Two-electron density-matrix bounds for triplet difluorocarbene (CF₂) with C–F at 2.2 Å, (14e, 10o)

The model geometry, chosen for the triplet, is C2v, with these bond lengths in Å: each C–F 1.31. Angle: F1–C–F2 120°. From there C–F1 and C–F2 are set to 2.2 Å, the pieces moving rigidly. H is the Coulomb Hamiltonian of 14 electrons in the 10 natural orbitals of a ³B₁ CASSCF/STO-3G solution, with 5 inner orbitals (3 a₁, 2 b₂) kept full. This finite model is defined by its integrals in double precision, and its lower bounds say nothing about the continuum.

Orbitals (C2v labels; main atomic weights):
1 (a₂), 2 (b₁): nonbonding π; F 2p 100%
3 (a₁): C 2s
4 (b₂): nonbonding; F 2p 100%
5 (a₁): mixed; F 2p 97%
6 (b₂): σ(C–F); F 2p 80%, C 2p 20%
7 (a₁): mixed; F 2p 92%
8 (b₁): C 2pπ
9 (b₂): σ*(C–F); C 2p 79%, F 2p 20%
10 (a₁): C 2p

The determinant Φ with occupations |2222221100⟩ and unpaired spins up lies at −232.9265 hartree. E is H's lowest triplet eigenvalue, in millihartree (mEh) from there, and −E will be called the correlation energy. How closely does each positivity condition bound E, and what does it forbid?

Energy bounds are rounded outwards (lower ones down, upper ones up). The gaps and percentages that follow come from the printed numbers, and are rounded down where marked ≥.

⟨H⟩ is linear in the one- and two-electron density matrices (the moments), so its minimum under conditions that every state obeys is a lower bound, here certified in interval arithmetic. The minimizing moments are called the optimum. With annihilators a, occupations n = a†a and their total N, ⟨B†B⟩ ≥ 0 for any linear combination B of monomials aa (D), a†a† (Q) or a†a (G). For aaa (T1) or a†aa (T2), the three-electron terms cancel in ⟨B†B + BB†⟩ ≥ 0. With S_z = S = 1, the sum rules are ⟨X(N↑ − 8)⟩ = ⟨X(N↓ − 6)⟩ = ⟨XS₊⟩ = 0 for X = 1 or a†a. They fix 28 ↑↑, 48 ↑↓ and 15 ↓↓ electron pairs, and 1, 8 and 6 hole pairs. The 1,936 distinct moments fill blocks of these sizes.
operators | A₁ | A₂ | B₁ | B₂
D, Q, ΔS_z = 0 | 30 | 20 | 22 | 28
D, Q, ΔS_z = ±1 | 10 | 10 | 11 | 14
G, ΔS_z = 0 | 60 | 40 | 44 | 56
G, ΔS_z = ±1 | 30 | 20 | 22 | 28
T1, ΔS_z = ±1/2 | 114 | 111 | 108 | 117
T1, ΔS_z = ±3/2 | 26 | 34 | 30 | 30
T2, ΔS_z = ±1/2 | 382 | 343 | 344 | 381
T2, ΔS_z = ±3/2 | 114 | 111 | 108 | 117

H couples Φ by V = 210 mEh to a function with occupations |2222211110⟩ that lies Δ = 269 above it, so those two alone reach about Δ/2 − √(V² + Δ²/4) = −115. Full CI (1,748 ³B₁ functions) gives a state Ψ with the leading weights |2222221100⟩ 0.429, |2222211110⟩ 0.183, |2221212101⟩ 0.074, |2222202101⟩ 0.056, |2222201120⟩ 0.041, |2222121101⟩ 0.038 and occupations 1.998, 1.998, 1.945, 1.889, 1.885, 1.415, 1.126, 1.002, 0.406, 0.336. With such a weight, Φ may lie well above the Hartree–Fock determinant, which would make relative gaps look smaller. Another triplet lies only about 4.5 mEh higher, so an optimum may resemble a mixture of states more than Ψ. Ψ proves E ≤ −290.12 and is numerically exact, so a lower bound's gap to that is its own slack. Among cheaper upper bounds, CISD (160 functions) gives −261, CISDT (656 functions) gives −284.4 and CISDTQ (1,351 functions) gives −289.99, with excitations counted by orbital occupations.

In the ladder, Pauli caps each spin orbital at one electron. An eigenvalue is the least value of a condition's mean square over B with coefficients of norm 1, and the last column has those below −10⁻⁵ of the next two conditions, at each optimum.
conditions | E ≥ | gap | gap over −E | seconds | eigenvalues
D | −26909 | 26618.88 | 9175% | 2.5 | Q −6.0, G −43
D+Pauli | −22694 | 22403.88 | 7722% | 3.5 | Q −1.0, G −12
DQ | −1179 | 888.88 | 306% | 3.6 | G −1.3, T1 −0.45
DG | −487.5 | 197.38 | 68% | 4.5 | Q −0.22, T1 −0.16
DQG | −314.0 | 23.88 | 8.2% | 5.9 | T1 −0.033, T2 −0.051
DQG+T1 | −307.40 | 17.28 | 6.0% | 9.6 | T2 −0.026
DQG+T2 | −294.40 | 4.28 | 1.5% | 66 | T1 −0.0095
DQG+T1+T2 | −293.05 | 2.93 | 1.0% | 58 | –

D alone lets orbital 7 [mixed] hold 6.23 electrons, and Pauli closes 16% of the D gap.

The D+Pauli optimum violates Q, for example on orbital 1 [nonbonding π]. For B = a†₁↑a†₁↓, B†B = (1−n₁↑)(1−n₁↓) = 1 − n₁↑ − n₁↓ + n₁↑n₁↓ has the rounded mean 0.000 in Ψ, but −0.999 in that optimum. In all, Q closes 96% of the D+Pauli gap. Imposing this inequality alone gains next to nothing.

The DQ optimum violates G, for example on orbitals 5 [mixed] and 8 [C 2pπ]. For B = a†₅↓a₈↓, B†B = (1−n₅↓)n₈↓ = n₈↓ − n₅↓n₈↓ has the mean 0.013 in Ψ, but −0.325 in that optimum. In all, G closes 97% of the DQ gap. Imposing this inequality alone gains next to nothing. All of G on these 2 orbitals gains next to nothing.

The DG optimum violates Q, for example on orbitals 1, 2 [nonbonding π]. For B = a†₁↑a†₂↓, B†B = (1−n₁↑)(1−n₂↓) = 1 − n₁↑ − n₂↓ + n₁↑n₂↓ has the rounded mean 0.000 in Ψ, but −0.103 in that optimum. In all, Q closes 88% of the DG gap. Imposing this inequality alone gives E ≥ −487.3, or 0.1% of the gain from Q. All of Q on these 2 orbitals gives E ≥ −461.6, or 15% of that gain.

The DQG optimum violates T1, for example on orbitals 5 [mixed], 6 [σ(C–F)], 7 [mixed] and 9 [σ*(C–F)]. Take B₁ = a₉↓a₆↓a₅↓ and B₂ = a₉↓a₇↓a₆↓ (braces are anticommutators).
rounded mean of | Ψ | DQG
{B₁†, B₁} = n₅↓n₆↓n₉↓ + (1−n₅↓)(1−n₆↓)(1−n₉↓) = 1 − n₅↓ − n₆↓ − n₉↓ + n₅↓n₆↓ + n₅↓n₉↓ + n₆↓n₉↓ | 0.009 | 0.011
{B₂†, B₂} = n₆↓n₇↓n₉↓ + (1−n₆↓)(1−n₇↓)(1−n₉↓) | 0.053 | 0.005
{B₁†, B₂} = −[n₆↓n₉↓ − (1−n₆↓)(1−n₉↓)]a†₅↓a₇↓ = (1 − n₆↓ − n₉↓)a†₅↓a₇↓ | 0.004 | 0.023
In the last column the cross term's size exceeds the Cauchy–Schwarz limit √(0.011×0.005) = 0.007. For B = B₁ − B₂, ⟨B†B + BB†⟩ = 0.011 + 0.005 − 2×0.023 = −0.030, against 0.054 in Ψ. In all, T1 closes 28% of the DQG gap. Imposing this 2×2 block alone gains next to nothing. All of T1 on these 4 orbitals gains next to nothing.

The DQG optimum violates T2, for example on orbitals 3 [C 2s] and 8 [C 2pπ]. For B = a†₃↓a₈↓a₃↑, {B†, B} = n₃↑(1−n₃↓)n₈↓ + (1−n₃↑)n₃↓(1−n₈↓) = n₃↓ − n₃↑n₃↓ + n₃↑n₈↓ − n₃↓n₈↓ has the mean 0.003 in Ψ, but −0.010 in that optimum. In all, T2 closes 82% of the DQG gap. Imposing this inequality alone gives E ≥ −313.8, or 1.0% of the gain from T2. All of T2 on these 2 orbitals gives E ≥ −312.3, or 8.7% of that gain.

The DQG+T1 optimum violates T2, for example on orbitals 3 [C 2s] and 7 [mixed]. For B = a†₃↑a₇↓a₃↓, {B†, B} = (1−n₃↑)n₃↓n₇↓ + n₃↑(1−n₃↓)(1−n₇↓) = n₃↑ − n₃↑n₃↓ − n₃↑n₇↓ + n₃↓n₇↓ has the mean 0.003 in Ψ, but −0.008 in that optimum. In all, T2 closes 83% of the DQG+T1 gap. Imposing this inequality alone gives E ≥ −307.36, or 0.3% of the gain from T2. All of T2 on these 2 orbitals gives E ≥ −307.18, or 1.5% of that gain.

The optima's moments, here and above, are uncertified. In this selection, n with no arrow counts both spins, and S is an orbital's spin.
rounded mean of | Ψ | DQG+T1+T2 | DQG+T1 | DQG | DQ
n₁ | 1.998 | 1.974 | 1.907 | 1.905 | 1.609
n₂ | 1.998 | 1.973 | 1.907 | 1.899 | 1.505
n₃ | 1.945 | 1.932 | 1.904 | 1.881 | 1.575
n₄ | 1.889 | 1.833 | 1.763 | 1.778 | 1.646
n₅ | 1.885 | 1.836 | 1.778 | 1.786 | 1.543
n₆ | 1.415 | 1.466 | 1.570 | 1.566 | 1.441
n₇ | 1.126 | 1.211 | 1.343 | 1.336 | 1.472
n₈ | 1.002 | 0.951 | 0.914 | 0.907 | 1.237
n₉ | 0.406 | 0.406 | 0.414 | 0.425 | 0.844
n₁₀ | 0.336 | 0.418 | 0.500 | 0.517 | 1.127
a†₉↑a†₉↓a₆↓a₆↑ | −0.119 | −0.113 | −0.128 | −0.137 | −0.367
a†₁₀↑a†₁₀↓a₃↓a₃↑ | −0.088 | −0.078 | −0.094 | −0.106 | −0.008
a†₉↑a†₉↓a₃↓a₃↑ | −0.057 | −0.064 | −0.100 | −0.108 | −0.019
S₇·S₉ | −0.096 | −0.093 | −0.077 | −0.084 | 0.226
S₈·S₁₀ | 0.059 | 0.070 | 0.071 | 0.083 | 0.020

So −293.05 ≤ E ≤ −290.12. CISD provably holds at least 261/314.0 ≥ 83.1% of the correlation energy by DQG, and 261/293.05 ≥ 89.0% by DQG+T1+T2.